Proving the ground-state spin of an eight-site piece of the triangular lattice as a site energy varies

The sites, with one orbital each, lie on a triangular grid:

 1   2   3   4
   5   6       7
     8

The 11 nearest-neighbour bonds are 1–2–3–4, 5–6, 1–5, 2–5, 2–6, 3–6, 4–7, 5–8 and 6–8. The Hamiltonian is H = −t Σ hᵢⱼ + U Σ nᵢ↑nᵢ↓, where hᵢⱼ = Σσ (c†ᵢσ cⱼσ + h.c.) hops along a bond. Here t = 1 and U = 4, so energies are in units of t.

Let H(λ) be this Hamiltonian with the energy of site 4 raised by λ. E(S) is the finite model's lowest energy with six electrons and total spin S. Which spin is lowest at each point of 0 ≤ λ ≤ 2?

Lower bounds are rounded down, intervals where the spin is proved are rounded inwards, and those that contain a crossing outwards. Percentages come from the printed intervals.

Values on a grid prove nothing in between, but each E is a minimum of functions linear in λ, and so is concave. It therefore lies above the chord through any two lower bounds, between their points, and below the straight line ⟨H(λ)⟩ of any one trial state, whose slope is that state's occupation of the shifted sites. The lower bounds below come from verified Cholesky factorizations (the numbers of multiplets are 1176 for S = 0 and 1512 for S = 1; 6.5 s in all), and the lines from the lowest state at each point, rounded upwards.

λ | E(0) ≥ | line above E(0) | E(1) ≥ | line above E(1) | other spins ≥
0 | −7.6237 | −7.6236 + 0.7746λ | −7.7130 | −7.7129 + 0.8665λ | −6.6663
0.8 | −7.0772 | −7.5473 + 0.5877λ | −7.0917 | −7.6294 + 0.6722λ | −6.0752
0.98 | −6.9754 | −7.5084 + 0.544λ | −6.9756 | −7.5809 + 0.6179λ | −5.9683
1 | −6.9646 | −7.5036 + 0.5392λ | −6.9633 | −7.5748 + 0.6117λ | −5.9571
1.24 | −6.8420 | −7.4401 + 0.4825λ | −6.8254 | −7.4913 + 0.5371λ | −5.8333
1.5 | −6.7242 | −7.3605 + 0.4243λ | −6.6961 | −7.3846 + 0.4592λ | −5.7196
2 | −6.5374 | −7.1903 + 0.3265λ | −6.4997 | −7.1646 + 0.3325λ | −5.5505

The lines above E(1) from λ = 0 and 0.8 meet at λ ≈ 0.42975, at a height of −7.3405. The nearest rival chord, under E(0), is at −7.3301 there and clears both ends too, so S = 1 on that whole interval. Between λ = 0.8 and 0.98, the chord under E(0) minus the line −7.6294 + 0.6722λ above E(1) goes from 0.01444 to −0.004756, which gives S = 1 from 0.8 up to 0.935. Between λ = 1.24 and 1, the chord under E(1) minus the line −7.4401 + 0.4825λ above E(0) goes from 0.0164 to −0.0057, which gives S = 0 from 1.24 down to 1.062. The points were chosen one at a time, each near the middle of a long stretch that was still open. Using every interval's chords and the lines from its two ends, they decide this much:

point added | proved | share of the range left open
0 and 2 | S = 1 on (0, 0.27); S = 0 on (1.87, 2) | 80%
1 | S = 1 on (0, 0.43); S = 0 on (1, 1.01) and (1.73, 2) | 65%
1.5 | S = 1 on (0, 0.43); S = 0 on (1, 1.22) and (1.25, 2) | 30%
0.8 | S = 1 on (0, 0.969); S = 0 on (0.99, 1.229) and (1.247, 2) | 2.0%
0.98 | S = 1 on (0, 0.979); S = 0 on (0.985, 1.229) and (1.247, 2) | 1.2%
1.24 | S = 1 on (0, 0.979); S = 0 on (0.985, 2) | 0.30%

The triplet and the singlet cross somewhere in 0.979 ≤ λ ≤ 0.985. At λ = 0.98 their lines' slopes are 0.6179 and 0.544, so raising λ favours the singlet.